A one-dimensional mixture of two Bose gases and one Fermi gas with contact repulsion

Spinless particles fill an infinite line, with ħ = 1, total density 1 and pair potentials λc δ(x − x′). We bound the ground-state energy per particle, E, at λ = 0.02, 0.2, 1 and 5.

Species | Density | Mass | c with A | c with B | c with C
A (boson) | 0.3 | 1 | 2 | 1 | 1
B (boson) | 0.1 | 1 | 1 | 8 | 2
C (fermion) | 0.6 | 5 | 1 | 2 | –

Bounds on E and e(γ) are rounded outwards (lower ones down, upper ones up). Gaps come from the printed numbers.

A Lieb–Liniger gas of density n, inverse mass μ and coupling g has the energy density μn³e(γ)/2, with γ = g/(μn). Here e rises from γ at weak coupling to π²/3, and is enclosed from its integral equation, at the unrounded γ. The lowest state of any symmetry is bosonic, so this is a lower bound for any set of species that share μ and g. Split H into such pieces, where the μ's of those that hold a species add to at most its 1/mass, and the g's of those that hold a pair to at most its λc. The pieces' energies add to a lower bound. Like fermions never meet, so their coupling counts as ∞.

λ | Piece | n | μ | g | γ | e(γ) ≥ | Energy
0.02 | ABC | 1 | 0.0053 | 0.02 | 3.77 | 1.536 | 0.00407
0.02 | BC | 0.7 | 0.0018 | 0.02 | 15.9 | 2.604 | 0.00080
0.02 | A | 0.3 | 0.9947 | 0.02 | 0.0670 | 0.05994 | 0.00080
0.02 | B | 0.1 | 0.9929 | 0.12 | 1.21 | 0.7372 | 0.00037
0.02 | C | 0.6 | 0.1929 | ∞ | ∞ | 3.289 | 0.06852
So E ≥ 0.0745.
0.2 | ABC | 1 | 0.053 | 0.2 | 3.77 | 1.5366 | 0.04072
0.2 | BC | 0.7 | 0.017 | 0.2 | 16.8 | 2.6354 | 0.00768
0.2 | A | 0.3 | 0.947 | 0.2 | 0.704 | 0.48494 | 0.00620
0.2 | B | 0.1 | 0.93 | 1.2 | 12.9 | 2.4811 | 0.00115
0.2 | C | 0.6 | 0.13 | ∞ | ∞ | 3.2898 | 0.04619
So E ≥ 0.101.
1 | ABC | 1 | 0.18 | 1 | 5.56 | 1.855 | 0.1670
1 | BC | 0.7 | 0.02 | 1 | 71.4 | 3.113 | 0.0107
1 | A | 0.3 | 0.82 | 1 | 4.07 | 1.597 | 0.0177
1 | B | 0.1 | 0.8 | 6 | 75.0 | 3.121 | 0.0012
So E ≥ 0.196.
5 | ABC | 1 | 0.2 | 4.3 | 21.5 | 2.758 | 0.2758
5 | AB | 0.4 | 0.27 | 0.66 | 6.11 | 1.933 | 0.0167
5 | A | 0.3 | 0.53 | 5.04 | 31.7 | 2.912 | 0.0208
5 | B | 0.1 | 0.53 | 35.04 | 661 | 3.270 | 0.0009
So E ≥ 0.314. Unused coupling: AB 0.04, AC 0.7, BC 5.7.

From above, a group of species shares one Lieb–Liniger wavefunction, with μ averaged over its particles and g over its pairs. Groups that overlap are independent, and add the mean field λc n n′ for each two of their species. Separate domains divide the line; n is then the density inside one, and its energy is weighted by its share.

λ | Group | Domain (share) | n | μ | g | γ | e(γ) ≤ | Energy
0.02 | A | 1 (1) | 0.3 | 1 | 0.04 | 0.133 | 0.1139 | 0.00154
0.02 | B | 1 (1) | 0.1 | 1 | 0.16 | 1.60 | 0.9024 | 0.00045
0.02 | C | 1 (1) | 0.6 | 0.2 | ∞ | ∞ | 3.290 | 0.07106
Mean field adds 0.00660, so E ≤ 0.0797.
0.2 | A | 1 (1) | 0.3 | 1 | 0.4 | 1.33 | 0.7925 | 0.0107
0.2 | B | 1 (1) | 0.1 | 1 | 1.6 | 16.0 | 2.609 | 0.0013
0.2 | C | 1 (1) | 0.6 | 0.2 | ∞ | ∞ | 3.290 | 0.0711
Mean field adds 0.0660, so E ≤ 0.150.
1 | A | 1 (0.39) | 10/13 | 1 | 2 | 2.60 | 1.242 | 0.1102
1 | B | 1 (0.39) | 10/39 | 1 | 8 | 31.2 | 2.908 | 0.0096
1 | C | 2 (0.61) | 60/61 | 0.2 | ∞ | ∞ | 3.290 | 0.1910
Mean field adds 0.0769, so E ≤ 0.388.
5 | AB | 1 (0.5) | 0.8 | 1 | 10 | 12.5 | 2.462 | 0.3151
5 | C | 2 (0.5) | 1.2 | 0.2 | ∞ | ∞ | 3.290 | 0.2843
So E ≤ 0.600.

Method | λ = 0.02 | λ = 0.2 | λ = 1 | λ = 5
E ≥, pieces of one species (0.02 s per λ) | 0.0730 | 0.083 | 0.099 | 0.112
E ≥, pieces of up to two species (0.06 s) | 0.0743 | 0.098 | 0.177 | 0.275
E ≥, pieces of up to three species (0.07 s) | 0.0745 | 0.101 | 0.196 | 0.314
E ≤, all independent | 0.0797 | 0.150 | 0.430 | 1.763
E ≤, one group | 0.8554 | 0.856 | 0.856 | 0.856
E ≤, all apart | 0.1292 | 0.261 | 0.445 | 0.617
E ≤, best grouping | 0.0797 | 0.150 | 0.388 | 0.600
best gap/upper bound | 6.5% | 33% | 49% | 48%